Closed walks for free fermions on a graph of ten sites and ten bonds

Each site has one fermion mode, and the number of particles is free. Enclose the lowest eigenvalue E₀ of
  (a) H = (−c₁†c₂ − 2c₂†c₃ − c₃†c₄ − 2c₃†c₅ − 2c₄†c₆ − 2c₅†c₇ − c₅†c₈ − c₆†c₉ − c₇†c₁₀ − 2c₈†c₉ + h.c.) + c₁†c₁ − c₂†c₂ + c₃†c₃ − c₄†c₄ + c₅†c₅ + c₆†c₆ − c₇†c₇ − c₈†c₈ + c₉†c₉ + c₁₀†c₁₀
  (b) H = (−c₁†c₂ − 2c₂†c₃ − 2c₃†c₄ − c₃†c₅ − c₄†c₆ − 2c₅†c₇ − 2c₅†c₈ − 2c₆†c₉ − c₇†c₁₀ − c₈†c₉ + h.c.) + c₁†c₁ + 2c₄†c₄ + c₆†c₆ + 2c₈†c₈ + c₉†c₉ + c₁₀†c₁₀

Bounds, including intermediate ones, are rounded outwards (lower ones down, upper ones up). Percentages come from the rounded numbers as printed.

(a) Let T be the one-particle matrix. Filling its negative levels gives E₀ = (tr T − S)/2, with S = tr |T|. S is bounded through the traces of powers of T, which are sums over closed walks. Here tr T = 2. Applied to each site's unit vector, T, T² and T³ give
  site 1 (and 10, in another order): (1, −1, 0, 0, 0, 0, 0, 0, 0, 0), (2, 0, 2, 0, 0, 0, 0, 0, 0, 0), (2, −6, 2, −2, −4, 0, 0, 0, 0, 0)
  site 2 (and 7): (−1, −1, −2, 0, 0, 0, 0, 0, 0, 0), (0, 6, 0, 2, 4, 0, 0, 0, 0, 0), (−6, −6, −22, −2, 4, −4, −8, −4, 0, 0)
  site 3 (and 5): (0, −2, 1, −1, −2, 0, 0, 0, 0, 0), (2, 0, 10, 0, −4, 2, 4, 2, 0, 0), (2, −22, 18, −14, −34, 2, 4, 2, −6, −4)
  site 4 (and 8): (0, 0, −1, −1, 0, −2, 0, 0, 0, 0), (0, 2, 0, 6, 2, 0, 0, 0, 2, 0), (−2, −2, −14, −6, 2, −14, −4, −6, 2, 0)
  site 6 (and 9): (0, 0, 0, −2, 0, 1, 0, 0, −1, 0), (0, 0, 2, 0, 0, 6, 0, 2, −2, 0), (0, −4, 2, −14, −6, 8, 0, 2, −12, 0)
Their squared norms add up to tr T² = 2·2 + 2·6 + 2·10 + 2·6 + 2·6 = 60, tr T⁴ = 2·8 + 2·56 + 2·144 + 2·48 + 2·48 = 608 and tr T⁶ = 2·64 + 2·672 + 2·2240 + 2·496 + 2·464 = 7872. By Hölder's inequality, √((tr T²)³/tr T⁴) ≤ S ≤ √(n tr T²) for n sites. That is √(60³/608) ≤ S ≤ √(10·60), or 18.8484 ≤ S ≤ 24.4949.

By the rows' sums of absolute values, every level has a size x between 0 and 6. Sum over the levels a polynomial that is nonnegative there, and whose only odd power is x:
  (2x − 5)²(6 − x)(x + 11) = −4x⁴ + 339x² − 1445x + 1650, so S ≤ (−4·608 + 339·60 + 1650·10)/1445 = 2024/85 ≤ 23.8118
  (x² − 6x + 8)²(x² + 12x + 44) = x⁶ − 48x⁴ + 1200x² − 3456x + 2816, so S ≤ (7872 − 48·608 + 1200·60 + 2816·10)/3456 = 616/27 ≤ 22.8149
  x(x − 3)²(6 − x)(2x² + 24x + 81) = −2x⁶ + 117x⁴ − 2349x² + 4374x, so S ≥ (2·7872 − 117·608 + 2349·60)/4374 ≥ 19.5582
Finally, E₀ = (2 − S)/2.

Hence −10.4075 ≤ E₀ ≤ −8.7791, a gap of 17% of the upper bound's depth below the spectrum's mean (at 1). Numerically (uncertified) E₀ ≈ −10.0593, so the upper bound has 79% of the slack.

(b) Here tr T = 8. Applied to each site's unit vector, T, T² and T³ give
  site 1 (and 10): (1, −1, 0, 0, 0, 0, 0, 0, 0, 0), (2, −1, 2, 0, 0, 0, 0, 0, 0, 0), (3, −6, 2, −4, −2, 0, 0, 0, 0, 0)
  site 2 (and 7): (−1, 0, −2, 0, 0, 0, 0, 0, 0, 0), (−1, 5, 0, 4, 2, 0, 0, 0, 0, 0), (−6, 1, −20, 8, 0, −4, −4, −4, 0, 0)
  site 3 (and 5): (0, −2, 0, −2, −1, 0, 0, 0, 0, 0), (2, 0, 9, −4, 0, 2, 2, 2, 0, 0), (2, −20, 8, −28, −17, 6, 0, 4, −6, −2)
  site 4 (and 8): (0, 0, −2, 2, 0, −1, 0, 0, 0, 0), (0, 4, −4, 9, 2, −3, 0, 0, 2, 0), (−4, 8, −28, 29, 4, −16, −4, −6, 8, 0)
  site 6 (and 9): (0, 0, 0, −1, 0, 1, 0, 0, −2, 0), (0, 0, 2, −3, 0, 6, 0, 2, −4, 0), (0, −4, 6, −16, −6, 17, 0, 8, −18, 0)
So tr T² = 2·2 + 2·5 + 2·9 + 2·9 + 2·6 = 62, tr T⁴ = 2·9 + 2·46 + 2·113 + 2·130 + 2·69 = 734 and tr T⁶ = 2·69 + 2·549 + 2·1633 + 2·2093 + 2·1021 = 10730. By Hölder's inequality, √(62³/734) ≤ S ≤ √(10·62), or 18.0193 ≤ S ≤ 24.8998.

Now x ≤ 5:
  (x − 2)²(5 − x)(x + 9) = −x⁴ + 57x² − 196x + 180, so S ≤ (−734 + 57·62 + 180·10)/196 = 1150/49 ≤ 23.4694
  (x² − 5x + 5)²(x² + 10x + 30) = x⁶ − 35x⁴ + 575x² − 1250x + 750, so S ≤ (10730 − 35·734 + 575·62 + 750·10)/1250 = 22.552
  x(x − 3)²(5 − x)(11x² + 121x + 384) = −11x⁶ + 518x⁴ − 9531x² + 17280x, so S ≥ (11·10730 − 518·734 + 9531·62)/17280 = 5479/288 ≥ 19.0243
Finally, E₀ = (8 − S)/2.

Hence −7.276 ≤ E₀ ≤ −5.5121, a gap of 19% of the upper bound's depth below the spectrum's mean (at 4). Numerically E₀ ≈ −6.6080, so the upper bound has 62% of the slack.